Two-mode Dicke model of 10 qubits

N = 10 qubits with Pauli matrices X, Y, Z couple to two untruncated modes through q = a + a†, q′ = b + b† and y = ΣXᵢ/√N. In units of a's quantum,
H = a†a + 4b†b + 0.25ΣZᵢ + 0.3qy + 0.4q′y.
Enclose the ground energy E over all spin sectors, and ⟨q²⟩.

Bounds are rounded outwards (lower ones down, upper ones up), and product states' energies are rounded up. Gaps come from the printed numbers.

With |A|² = A†A, a†a = |a − a†|²/4 + q²/4 − 1/2, so the commuting coordinates x = (q, q′, y) have the potential xᵀKx/4, with K = [1, 0, 0.6; 0, 4, 0.8; 0.6, 0.8, 0]. The qubits' splitting is Δ = 0.5. If their total spin were an oscillator (Holstein–Primakoff), the squared frequencies would be the eigenvalues of diag(1, 4, 0.5)(K + diag(0, 0, 0.5)), so z³ − 17.25z² + 18.79z + 0.16 = 0 and z ≈ −0.00845, 1.18, 16.1. A negative root means that ⟨X⟩ = 0 is unstable at large N, so there is no estimate. A product state with ⟨X⟩ = 0.275, and each mode in its best Gaussian state, gives E ≤ −2.5019. Ritz's method on 19470 permutation-symmetric states about ⟨X⟩ = 0 gives E ≤ −2.6459, a gain of C ≈ 0.144.

From below, subtract |A|²/4 for one operator A on each mode and each qubit, as if the ground state were a Gaussian in x.
For a: A = (a − a†) + 0.949q − 0.008q′ + 0.49y. Its commutator leaves (0.949 − 1)/2 = −0.0255.
For b: A = 2(b − b†) − 0.015q + 1.996q′ + 0.376y. Its commutator leaves (3.992 − 4)/2 = −0.004.
For a qubit: A = −icY + 0.763(X − y/√10) + (0.314q + 0.12q′ + 0.447y)/√10. Its own X has the weight 0.763 + (0.447 − 0.763)/10 = 0.7314, so c = 0.5/0.7314 ≈ 0.68362 makes the commutator supply 0.25Z. In the sum over the group, Σ(X − y/√N)² = N − y² and its cross terms cancel, so the group costs 10(c² + 0.763²)/4 ≤ 2.6238.
Let W's rows be the linear forms in x that end each A. What is left of K is
K + diag(0, 0, 0.763²) − WᵀW = [0.000578, −0.000148, 0.000272; −0.000148, 0.00152, −0.000216; 0.000272, −0.000216, 0.000884].
That is positive semidefinite, with the nonzero pivots 5.8e-4, 0.0015, 7.4e-4, so E ≥ −0.0255 − 0.004 − 2.6238 = −2.6533.

With more digits, and with parts of W left out:
restriction | lower bound | gap/C | time
no x in the modes' A (adiabatic) | −5.002 | 16 | 10 ms
W diagonal | −3.743 | 7.6 | 10 ms
no q or q′ in the qubits' A | −2.688 | 0.29 | 10 ms
no y in the modes' A | −3.081 | 3.0 | 10 ms
no restriction | −2.6523 | 0.044 | 10 ms

Re-optimized squares give H + 0.05q² ≥ −2.5784 and H − 0.05q² ≥ −2.7604. Subtracting E ≤ −2.6459 and dividing shows 1.35 ≤ ⟨q²⟩ ≤ 2.29 in the ground state, where a's vacuum has 1.

With one thing changed, and C taken afresh in each row:
change | product state's ⟨X⟩ | its energy | oscillator estimate | E | gap/C
mode–qubit couplings × 0.25 | 0 | −2.5000000 | −2.5060896 | [−2.5060792, −2.5060778] | 2.3e-4
× 0.5 | 0 | −2.500000 | −2.525995 | [−2.525771, −2.525741] | 0.0012
× 0.75 | 0 | −2.50000 | −2.56750 | [−2.56538, −2.56500] | 0.0058
× 1.5 | 0.904 | −3.459 | unstable | [−3.568, −3.495] | 2.0
× 2 | 0.971 | −5.500 | unstable | [−5.566, −5.514] | 3.7
each N × 4 | 0.275 | −10.0076 | unstable | [−10.1829, −10.1731] | 0.059
each N × 20 | 0.275 | −50.038 | unstable | [−50.231, −50.208] | 0.14